Quantum bond vibrations in a C₂₈H₁₆ skeleton with seven six-membered rings

In a Su–Schrieffer–Heeger model without Coulomb terms, 28 π electrons in all, each of spin ½, move on 28 carbon atoms, bonded along 1–2–3–4–5–6–7–8–9–10–5, 1–20–19–18–3, 6–17–18, 7–14–15–16–17, 8–11–12–13–14, 15–24–25–26–27–28–23–24, 16–21–22–23. The one-electron matrix h has −t on each of the 34 bonds, and each t is the coordinate of its own untruncated oscillator, with the potential (t − 1)²/κ and the quantum ω. In units of an unstrained bond's hopping, κ = 0.5 and ω = 0.1. Enclose the ground energy E, counted from the free oscillators' zero-point energy.

Bounds are rounded outwards (lower ones down, upper ones up), and both terms of a bond's energy are rounded so as to lower it. The tables' gaps come from the printed numbers.

At t = 1, det(x + h) = (x − 1)²(x + 1)²(x²⁴ − 32x²² + 444x²⁰ − 3520x¹⁸ + 17685x¹⁶ − 59012x¹⁴ + 133194x¹² − 203001x¹⁰ + 204656x⁸ − 130606x⁶ + 48730x⁴ − 9188x² + 625). The occupied Hückel levels are −2.647, −2.313, −2.193, −1.847, −1.777, −1.478, −1.388, −1.279, −1.164, −1.000, −1.000, −0.809, −0.607, −0.378, which give −39.760. A Lewis structure that doubles 1–20, 2–3, 4–5, 6–17, 7–14, 8–11, 9–10, 12–13, 15–16, 18–19, 21–22, 23–28, 24–25, 26–27, at t = 1.5, gives E ≤ −14·2.5 = −35.

At any geometry the electrons' energy is at least −tr|X|, with X = h − μ, and tr|X| ≤ tr(A + XA⁻¹X)/2 for every matrix A > 0. That is quadratic in the t's, so H lies above a set of softened harmonic oscillators. For μ = 0 and a diagonal A, each atom adds −A/2. A bond gains −ct², with c the mean of 1/A on its two atoms, and its ground energy is −c/(1 − κc) + (ω/2)(√(1 − κc) − 1).
A = 2.1, as in McClelland's bound, gives E ≥ −28·1.05 − 34(0.625 + 0.0064) = −50.8676. Better, take A = 1.9 on the 16 atoms with two bonds and 2.3 on the twelve atoms with three bonds:
ten bonds of type 2–2: c = 10/19, 1 − κc = 14/19, energy −0.7143 − 0.0071
twelve bonds of type 2–3: c = 210/437, 1 − κc = 332/437, energy −0.6326 − 0.0065
twelve bonds of type 3–3: c = 10/23, 1 − κc = 18/23, energy −0.5556 − 0.0058
So E ≥ −(16·1.9 + 12·2.3)/2 − 10·0.7214 − 12·0.6391 − 12·0.5614 = −50.62.

From above, relaxing the bonds to t = 1 + κp, with p the bond order, moves the levels to −3.37, −2.98, −2.83, −2.39, −2.32, −1.93, −1.80, −1.68, −1.51, −1.31, −1.28, −1.07, −0.83, −0.54, at an elastic cost of 5.969. From the unrounded levels, that determinant gives E ≤ −45.711, and mixing in states with one phonon and one electron–hole pair gives E ≤ −45.794 (50 ms). The unrounded levels' HOMO–LUMO gap goes from 0.757 to 1.087. The tables give upper minus lower bound relative to the upper bound's gain over Hückel, here 6.034. The choice A = |X|, with μ at the Fermi level, makes the inequality exact at one geometry. At the relaxed one its diagonal is 1.77, 1.70, 2.06, 1.60, 2.05, 2.00, 2.00, 2.04, 1.71, 1.71, 1.68, 1.78, 1.69, 2.02, 1.95, 2.01, 1.95, 2.01, 1.72, 1.75, 1.72, 1.71, 2.05, 2.03, 1.72, 1.76, 1.77, 1.71. The first two rows are worked above, and each later bound is a separate certificate with a full matrix A.
A | E ≥ | gap
a number | −50.8676 | 84%
by number of bonds | −50.62 | 80%
|X| with every t ≈ 1.29 | −46.105 | 5.2%
|X| at the relaxed geometry | −46.034 | 4.0%
optimized (10 ms) | −46.031 | 3.9%

At the relaxed geometry the comparison potential touches the true one and is convex, so for classical nuclei that geometry is the global minimum (to 10⁻⁶ in energy). The optimized A leaves frequencies of 0.73 to 0.89 times ω. Against the determinant it loses 0.320, 0.94% of that in the potential's minimum and 99.06% in zero-point energy, while the phonon admixture gains 0.083. Uncertified:
bonds | Hückel p | relaxed t | mean t in the lower bound
1–2 | 0.72 | 1.37 | 1.37
1–20 | 0.60 | 1.29 | 1.29
2–3 | 0.55 | 1.27 | 1.27
3–4, 18–19, 23–28, 24–25 | 0.57 | 1.28 | 1.28
3–18 | 0.51 | 1.26 | 1.26
4–5 | 0.64 | 1.33 | 1.32
5–6 | 0.49 | 1.24 | 1.24
5–10, 8–9 | 0.49 | 1.23 | 1.23
6–7 | 0.52 | 1.25 | 1.25
6–17 | 0.57 | 1.30 | 1.29
7–8, 7–14, 23–24 | 0.53 | 1.27 | 1.27
8–11 | 0.60 | 1.31 | 1.30
9–10 | 0.78 | 1.41 | 1.40
11–12 | 0.67 | 1.33 | 1.33
12–13 | 0.67 | 1.34 | 1.33
13–14 | 0.60 | 1.30 | 1.30
14–15 | 0.46 | 1.22 | 1.22
15–16 | 0.59 | 1.31 | 1.30
15–24 | 0.50 | 1.24 | 1.24
16–17 | 0.47 | 1.22 | 1.23
16–21 | 0.54 | 1.26 | 1.26
17–18 | 0.51 | 1.25 | 1.25
19–20 | 0.72 | 1.37 | 1.36
21–22 | 0.75 | 1.39 | 1.38
22–23 | 0.53 | 1.25 | 1.25
25–26, 27–28 | 0.71 | 1.36 | 1.36
26–27 | 0.61 | 1.30 | 1.30

one change | range of relaxed t | E ≥, relaxed A | E ≥, optimized A | E ≤ | gap
ω = 0.03 | as above | −45.809 | −45.809 | −45.737 | 1.2%
ω = 0.3 | as above | −46.677 | −46.651 | −45.935 | 12%
ω = 0.5 | as above | −47.321 | −47.252 | −46.053 | 19%
ω = 1 | as above | −48.929 | −48.687 | −46.285 | 37%
κ = 0.1 | 1.05 to 1.08 | −41.022 | −41.021 | −40.968 | 4.4%
κ = 0.2 | 1.09 to 1.16 | −42.279 | −42.279 | −42.175 | 4.3%
κ = 0.3 | 1.14 to 1.24 | −43.534 | −43.532 | −43.382 | 4.1%
κ = 1.2 | 1.48 to 2.03 | −54.745 | −54.735 | −54.253 | 3.3%
κ = 1.5 | 1.56 to 2.31 | −58.474 | −58.462 | −57.893 | 3.1%